A separable force with a repulsive part

An s wave u(r), with u(0) = 0, has the energy ∫u′² − g(∫Au)² + h(∫Bu)², where A = e^(−r/2) + e^(−r), B = e^(−3r), g = 4 and h = 6. Enclose its lowest energy E₀.

Bounds are rounded outwards (lower ones down, upper ones up), and the test's values are rounded towards 1. Gaps and percentages come from the rounded numbers as printed.

Dropping both positive terms, E₀ ≥ −g∫A² = −4(1 + 2/3 + 2/3 + 1/2) = −34/3. To keep the kinetic energy, let [·, ·] be the form of the inverse of κ² − d²/dr², so that [e^(−ar), e^(−br)] = 1/((a + b)(a + κ)(b + κ)). By Cauchy–Schwarz, E₀ ≥ −κ² exactly when g([A, A] − [A, B]²/(1/h + [B, B])) ≤ 1.

Without the repulsion, κ = 3 passes, as g[A, A] = 4(4/49 + 1/21 + 1/21 + 1/32) = 979/1176 ≤ 1. So E₀ ≥ −9.

At κ = 8/3, [A, A] = 36/361 + 12/209 + 12/209 + 9/242 = 21993/87362, [A, B] = 36/2261 + 9/748 = 2781/99484 and [B, B] = 3/578. The test gives 4(21993/87362 − (2781/99484)²/(149/867)) ≤ 0.989, so E₀ ≥ −64/9.

At κ = 5/2, [A, A] = 1/9 + 4/63 + 4/63 + 2/49 = 41/147, [A, B] = 4/231 + 1/77 = 1/33 and [B, B] = 2/363. The test gives 4(41/147 − (1/33)²/(125/726)) ≥ 1.094, so E₀ < −25/4.

So −7.12 ≤ E₀ ≤ −6.25, a gap of 12% of the binding energy. Numerically (uncertified) E₀ ≈ −7.010. On the same scale the lower bounds −11.34, −9.00 and −7.12 miss it by 62%, 28% and 1.6%, and the upper by 11%.